Relaxation rate of a birth–death process with self-repressed production

A count n = 0, 1, 2, … rises by one at rate b(n) = 40/(n + 1) (self-repressed production) and falls by one at rate d(n) = 0.5n(n + 2) (recombination with an excess partner). Bound the generator's gap Δ, with no cut-off on n.

Bounds are rounded outwards (lower ones down, upper ones up), and the constant B in Hardy's inequality is rounded up. Percentages come from the printed bounds.

For any observable f, the differences f(n+1) − f(n) decay under a tridiagonal matrix whose row n is −d(n), a(n) = b(n) + d(n+1), −b(n+1). Constants drop out, so its lowest level is Δ. A positive trial vector with successive ratios v(n) gives Chen's Barta-type bound Δ ≥ inf κ(n), κ = a(n) − d(n)/v(n−1) − b(n+1)v(n).
With v = 1, κ = (2n³ + 9n² + 13n + 86)/[2(n + 1)(n + 2)], and runs 21.5, 55/6, 41/6, 6.5, 41/6, 313/42, …. Its least value is at n = 3, so Δ ≥ 13/2.

From π(n+1)/π(n) = b(n)/d(n+1), the equilibrium π runs 0.0014, 0.037, 0.186, 0.331, 0.276, 0.126, 0.035, 0.0064, …, with median 3. Hardy's inequality gives Δ ≥ 1/(4B), where B is the largest product of a tail's probability and the resistance Σ1/(πb) between it and the median. From the unrounded π, the largest on each side are 0.225 × 0.403 for n ≤ 2 and 0.444 × 0.302 for n ≥ 4. So Δ ≥ 1/(4 × 0.135) ≥ 1.85.

To force κ ≥ x, take p(n) = b(n+1)v(n) from the pivots p(n) = a(n) − x − b(n)d(n)/p(n−1):
n | b | d | a | p at x = 6.9, rounded down | at 7, up
0 | 40 | 0 | 41.5 | 34.6 | 34.5
1 | 20 | 1.5 | 24 | 16.23 | 16.14
2 | 40/3 | 4 | 125/6 | 10.64 | 10.53
3 | 10 | 7.5 | 22 | 8.051 | 7.878
4 | 8 | 12 | 25.5 | 6.676 | 6.315
5 | 20/3 | 17.5 | 92/3 | – | 5.193
6 | 40/7 | 24 | 521/14 | – | 3.806
7 | 5 | 31.5 | 45 | – | −3.382
As p(4) ≥ b(5), continue with v = 1. Then κ(5 + j) − 6.9 ≥ (5j³ + 63j² + 184j + 116)/[5(j + 6)(j + 7)] ≥ 0, so Δ ≥ 6.9. The pivot −3.382 shows that a finite block has a level at or below 7, so Δ ≤ 7.

The same two tests, with x optimized:
pivots kept | tail v | Δ ≥ | Δ ≤ | width over the best upper bound | seconds
1 | 1 | 6.49 | 41.6 | 503% | 0.08
3 | 1 | 6.49 | 14.5 | 115% | 0.09
4 | 51/50 | 6.84 | 10.3 | 50% | 0.1
6 | 1 | 6.954 | 7.33 | 5.4% | 0.09
7 | 1 | 6.9786 | 7.050 | 1.0% | 0.09
9 | 1 | 6.98478 | 6.98562 | 0.012% | 0.09
10 | 1 | 6.98485 | 6.98491 | <0.001% | 0.1

So 6.98485 ≤ Δ ≤ 6.98491, a width of under 0.001% of the upper bound. Hardy reaches 26% of that bound, and v = 1 reaches 93%. The test function n has ⟨b⟩/Var n ≈ 9.88/1.41, about 1.00 times that bound (uncertified).